The vorticity at which a superconducting disc nucleates in a non-uniform field

The linearized Ginzburg–Landau operator H = (−i∇ − A)² acts on the continuum disc r < 1, with ∂ψ/∂r = 0 at r = 1. The field is B = 10 − 16r², plus a line of 2/3 flux quanta at the centre, where ψ vanishes, so A_φ = (2/3)/r + 5r − 4r³. Which angular factor e^(imφ) has the lowest level E, and what is E?

Bounds, including those on the potential, are rounded outwards (lower ones down, upper ones up). Gaps come from the printed numbers.

The enclosed flux is Φ = 2/3 + 5r² − 4r⁴ quanta, and sector m has the potential (m − Φ)²/r². Since 2/3 ≤ Φ ≤ 107/48, any m < 0 or m > 3 has a higher potential everywhere than the nearer of those two, and can't be lowest. Put x = r² and write the radial function as r^|m − 2/3| f(x). For f > 0 obeying the boundary conditions, a sector's lowest level lies within the range of Hf/f (Barta). When its numerator and denominator are expanded in x^j(1 − x)^(n − j), with n the larger degree, Hf/f is a weighted mean of the ratios of their coefficients. Numerical solutions suggest separating the sectors at 2.

The potential alone exceeds 2.7 for m = 0.

m = 2: Hf = [−12x f″ − 28f′ − (40 − 107x + 120x² − 48x³)f]/3, with f′(1) = −(2/3)f(1).
  f = 24 − 38x + 52x² − 53x³ + 36x⁴ − 15x⁵ + 3x⁶, f′ = −38 + 104x − 159x² + 144x³ − 75x⁴ + 18x⁵,
  Hf/f = (104 − 72x − 758x² + 4180x³ − 9475x⁴ + 11724x⁵ − 8589x⁶ + 3849x⁷ − 1080x⁸ + 144x⁹)/(72 − 114x + 156x² − 159x³ + 108x⁴ − 45x⁵ + 9x⁶).
The ratios are 104/72 ≈ 1.44, 864/534 ≈ 1.62, 2410/1836 ≈ 1.31, 5594/3789 ≈ 1.48, 8759/5118 ≈ 1.71, 8583/4662 ≈ 1.84, 5331/2853 ≈ 1.87, 2186/1128 ≈ 1.94, 506/261 ≈ 1.94, 27/27 ≈ 1.00, all below 2.

m = 1: Hf = [−12x f″ − 16f′ − (10 − 83x + 120x² − 48x³)f]/3, with f′(1) = −(1/6)f(1).
  f = 34 − 35x + 60x² − 61x³ + 40x⁴ − 18x⁵ + 4x⁶, f′ = −35 + 120x − 183x² + 160x³ − 90x⁴ + 24x⁵,
  Hf/f = (220 − 188x − 265x² + 3102x³ − 8583x⁴ + 11876x⁵ − 9262x⁶ + 4412x⁷ − 1344x⁸ + 192x⁹)/(102 − 105x + 180x² − 183x³ + 120x⁴ − 54x⁵ + 12x⁶).
The ratios are 220/102 ≈ 2.16, 1792/813 ≈ 2.20, 6151/3012 ≈ 2.04, 14463/6705 ≈ 2.16, 21656/9774 ≈ 2.22, 20776/9603 ≈ 2.16, 13129/6324 ≈ 2.08, 5673/2679 ≈ 2.12, 1516/660 ≈ 2.30, 160/72 ≈ 2.22, all above 2.

m = 3: Hf = [−12x f″ − 40f′ − (70 − 131x + 120x² − 48x³)f]/3, with f′(1) = −(7/6)f(1).
  f = 27 − 52x + 60x² − 44x³ + 18x⁴ − 3x⁵, f′ = −52 + 120x − 132x² + 72x³ − 15x⁴,
  Hf/f = (190 + 937x − 5804x² + 13004x³ − 15400x⁴ + 10728x⁵ − 4665x⁶ + 1224x⁷ − 144x⁸)/(81 − 156x + 180x² − 132x³ + 54x⁴ − 9x⁵).
The ratios are 190/81 ≈ 2.35, 2457/492 ≈ 4.99, 6075/1356 ≈ 4.48, 8497/2208 ≈ 3.85, 8655/2304 ≈ 3.76, 6523/1563 ≈ 4.17, 3096/669 ≈ 4.63, 753/165 ≈ 4.56, 70/18 ≈ 3.89, all above 2.

So the ground state has m = 2. Polynomials fitted to flatten Hf/f about the numerical energies, checked exactly, for it and for m = 1, which lies about 0.526 higher:
degree | E ≥ | E ≤ | m = 1 level ≥ | ≤ | E's gap/splitting | seconds
3 | −0.4 | 3.1 | 1.2 | 2.9 | 6.7 | 0.01
4 | 1.20 | 2.01 | 2.00 | 2.30 | 1.5 | 0.02
6 | 1.621 | 1.659 | 2.156 | 2.177 | 0.072 | 0.02
8 | 1.6401 | 1.6412 | 2.16628 | 2.16676 | 0.0021 | 0.03
11 | 1.6406209 | 1.6406239 | 2.1665189 | 2.1665204 | 5.7e-6 | 0.05

The candidate sectors' lowest levels are about 8.643 (m = 0), 2.167 (m = 1), 1.641 (m = 2) and 4.195 (m = 3).

The lowest sector as B is scaled, with the flux line fixed:
factor | m | lower | upper
0.3 | 1 | 0.5565 | 0.5566
0.55 | 1 | 0.7730 | 0.7731
0.85 | 1 | 1.5601 | 1.5602
1 | 2 | 1.6406 | 1.6407
1.1 | 2 | 1.6408 | 1.6409